Weighted clusters for the spin-1/2 Heisenberg model in a field on a bond-depleted simple cubic lattice, J = (1, 1, 1), h = 1.5

Spins 1/2 sit on an infinite simple cubic lattice with 1/4 of its bonds removed. Its 3D cell has eight sites (A1, A2, B1 to B6), and B1(0,0,1) is B1 shifted by (0,0,1) cells. Each cell's 18 bonds form three symmetry classes:
class 1, J₁ = 1: A1–B1, A1–B3, A1–B4, A2–B2, A2–B5, A2–B6 (making three-arm stars)
class 2, J₂ = 1: B1–B2, B1–B6, B2–B4, B3–B5, B3–B6, B4–B5 (making hexagons)
class 3, J₃ = 1: A1–B1(0,0,1), A1–B3(0,−1,0), A1–B4(−1,0,0), A2–B2(0,1,0), A2–B5(0,0,−1), A2–B6(1,0,0) (making three-arm stars)
H = Σ J Sᵢ·Sⱼ − h Σ Sᶻᵢ counts each bond once, with h = 1.5 and ħ = 1. Bound the ground-state energy per site, e.

Bounds are rounded outwards (lower ones down, upper ones up), and the levels in the term-by-term sum down. Unless stated otherwise, gaps and percentages come from the printed numbers.

Let c₁, c₂, c₃ be the means of ⟨S·S⟩ over each class and m(A), m(B) those of ⟨Sᶻ⟩ over each letter's sites. Then e = 0.75 c₁ + 0.75 c₂ + 0.75 c₃ − 0.375 m(A) − 1.125 m(B). Let each bond take the field 0.25 |J| from an A site and 0.375 |J| from a B site. One bond splits by its total Sᶻ, with levels −0.25 ± √(0.5² + 0.0625²), −0.0625, 0.5625 in classes 1 and 3; −0.75, 0.25, −0.125, 0.625 in class 2. Term by term, e ≥ −(3/2) × 0.7539 − (3/4) × 0.75 > −1.6934.

Any state bounds e from above. These repeat a unit along the given cell vectors, perhaps with commuting or disjoint gates on top, so that interval arithmetic can evaluate them on the infinite lattice.
optimized unit | repeated by | e ≤
eight unentangled spins | (1,0,0) (0,1,0) (0,0,1) | −0.7002
eight spins with 18 commuting gates exp(−iθSᶻSᶻ), one a bond, in local axes | (1,0,0) (0,1,0) (0,0,1) | −0.8041
one 16-site cluster | (1,0,0) (0,1,0) (0,0,2) | −0.7853
one 16-site cluster joined by four 4-site gates | (1,0,0) (0,1,0) (0,0,2) | −0.8170

For Anderson's cluster bound, spread one cell's total couplings, 6 for c₁, 6 for c₂, 6 for c₃, −3 for m(A) and −9 for m(B), over the matching terms in a cluster, to make an operator W. Averaged over its symmetry copies, ⟨W⟩ = 8e in the ground state, so e ≥ λ/8 for its lowest eigenvalue λ. The weights can be tuned, and other terms added with weights that cancel over equivalent places, since neither changes that average. These are five of 38 clusters tried with tuned weights, each the best trade-off of bound and simplicity in its size range, except IV, picked as a weaker contrast:
I, B1 with its four neighbours and two further sites: B1, A1(0,0,−1), A1, B2, B6, B3, B4
II, A1 with five of its six neighbours and three further sites: A1, B1, B3(0,−1,0), B4(−1,0,0), B3, B4, B5, B2, B6
III, a class-1 bond with its eight neighbours and two further sites: A1, B1, A1(0,0,−1), B1(0,0,1), B2, B6, B3, B4, A2, B5, B3(0,−1,0), B4(−1,0,0)
IV, a class-2 hexagon with three of its eight neighbours and three further sites: B1, B2, B4, B5, B3, B6, A1(1,0,0), A1(0,1,0), A1(0,0,−1), B1(0,0,−1), B3(0,1,0), B4(1,0,0)
V, A1 with its six neighbours and seven further sites: A1, B1, B3, B4, B2, B5, B6, A2, B1(0,0,1), B3(0,−1,0), B4(−1,0,0), A1(1,0,0), A1(0,1,0), A1(0,0,−1)

The table has certified lower bounds on e, with the number of free weights in brackets. The gap is from a row's best bound to the best trial state's energy, relative to that energy's magnitude, 0.8170.
cluster | sites | bonds by class | equal weights | tuned weights | added pair terms | added three-site terms | gap | seconds
I | 7 | 3+4+1 | −1.1470 | −0.9622 (5) | −0.9522 (13) | −0.9490 (34) | 16% | 0.7
II | 9 | 3+6+2 | −0.9491 | −0.9327 (7) | −0.9312 (27) | −0.9290 (116) | 14% | 5
III | 12 | 6+6+4 | −1.0119 | −0.8761 (14) | −0.8679 (58) | not run | 6.2% | 12
IV | 12 | 3+6+3 | −1.0919 | −1.0902 (2) | −1.0749 (4) | −1.0713 (13) | 31% | 3
V | 14 | 6+6+6 | −1.0095 | −0.8666 (6) | −0.8621 (14) | not run | 5.5% | 27
On V, tuned weights close 74% of the gap from −1.0095 and added pair terms 2.3%. The 9 sites of II beat the 12 of IV by 0.1423.

Number the sites of V from 1 to 14. Each row's terms share its weight evenly.
for | terms | equal weight | mean in a ground state of that W | tuned weight
c₁ | 1–2, 1–3, 1–4 | 3 | −0.314 | 5.4
c₁ | 5–8, 6–8, 7–8 | 3 | −0.378 | 0.6
c₂ | 2–5, 2–7, 3–6, 3–7, 4–5, 4–6 | 6 | −0.308 | 6
c₃ | 1–9, 1–10, 1–11 | 3 | −0.239 | 4.3
c₃ | 2–14, 3–13, 4–12 | 3 | −0.262 | 1.7
m(A) | 1 | −0.6 | −0.162 | −2.5
m(A) | 8 | −0.6 | −0.081 | −0.1
m(A) | 12, 13, 14 | −1.8 | 0.372 | −0.4
m(B) | 2, 3, 4 | −3 | 0.041 | −5.1
m(B) | 5, 6, 7 | −3 | 0.204 | −3.1
m(B) | 9, 10, 11 | −3 | 0.464 | −0.8
Equal weights let m(B) be 0.041 on site 2 but 0.464 on the equivalent site 9. Tuning gives these two terms the weights −1.7 and −0.27, and both means become 0.178 in a mixture of the tuned W's lowest states. For total Sᶻ = −1, 0, 1, 2, 3, W's lowest levels are −6.6187, −6.8336, −6.9346, −6.9337, −6.8339, and no other sector goes below the least of them. With these rounded weights, interval Cholesky factorization proves W ≥ −6.9346, so e ≥ −0.8669. The table's −0.8666 comes from a separate certificate, with the weights tuned to seven decimals.

That optimum still tells apart operators that the lattice makes equivalent. Added terms equalize the sets (a), (b) and (c) in turn, each the best of up to four tried, using three of the eight further free weights.
set | added terms | mean just before its turn | weight
(a) | SˣSˣ + SʸSʸ on 2–3, 2–4, 3–4 | 0.173 | −1.69
(a) | SˣSˣ + SʸSʸ on 5–6, 5–7, 6–7 | 0.201 | 1.69
(b) | Sᶻ₂Sᶻ₃, Sᶻ₂Sᶻ₄, Sᶻ₃Sᶻ₄ | 0.037 | −1.33
(b) | Sᶻ₅Sᶻ₆, Sᶻ₅Sᶻ₇, Sᶻ₆Sᶻ₇ | 0.049 | 1.33
(c) | Sᶻ₁Sᶻ₂, Sᶻ₁Sᶻ₃, Sᶻ₁Sᶻ₄ | −0.057 | −1.23
(c) | Sᶻ₅Sᶻ₈, Sᶻ₆Sᶻ₈, Sᶻ₇Sᶻ₈ | −0.044 | 1.23
The eleven earlier weights are now 5.9, 0.1, 6, 4.01, 1.99, −2.3, −0.27, −0.43, −5.3, −2.93, −0.77. With this rounding, W ≥ −6.8975, so e ≥ −0.8622, a gain of 0.0047. With unrounded weights, the three steps bring 44%, 30% and 25% of the gain (99% in all, owing to rounding). The table's −0.8621 comes from a separate certificate, with all 14 free weights tuned to seven decimals.

The best lower bound is the table's entry for V with added pair terms, whose certificate isn't printed. So −0.8621 ≤ e ≤ −0.8170, which is 0.1168 to 0.1619 below the unentangled state's −0.7002. Diagonalizing 16 sites with periods (1,1,0) (1,0,1) (0,1,1) gives an uncertified −0.8452.
uncertified mean | optimum of cluster V | best trial state | difference × coefficient in e
c₁ | −0.2885 | −0.2868 | 0.0013
c₂ | −0.2657 | −0.2377 | 0.0210
c₃ | −0.3189 | −0.2771 | 0.0314
m(A) | 0.0194 | 0.0126 | 0.0026
m(B) | 0.1777 | 0.1876 | −0.0111
The last column adds up to 0.0452, which differs from cluster V's gap of 0.0451 owing to rounding.

Retuning cluster III, without added terms, at other values of h gives these bounds, beside some of its uncertified means:
h | e ≥ | m(A) | m(B)
0 | −0.7841 | 0.00 | 0.00
0.5 | −0.7930 | 0.01 | 0.04
1 | −0.8235 | 0.02 | 0.10
2 | −0.9579 | 0.01 | 0.24
2.5 | −1.0678 | 0.005 | 0.33
3.5 | −1.3432 | 0.13 | 0.39
Used as a trial state at another h, the original ground state has energy e + (−0.25 m(A) − 0.75 m(B))(h − 1.5), which can't be below that row's bound. Since e ≤ −0.8170, h = 2.5 gives 0.25 m(A) + 0.75 m(B) ≤ (−1.0678 + 0.8170)/(−1) ≤ 0.251 and h = 0.5 gives 0.25 m(A) + 0.75 m(B) ≥ (−0.7930 + 0.8170)/1 ≥ 0.024.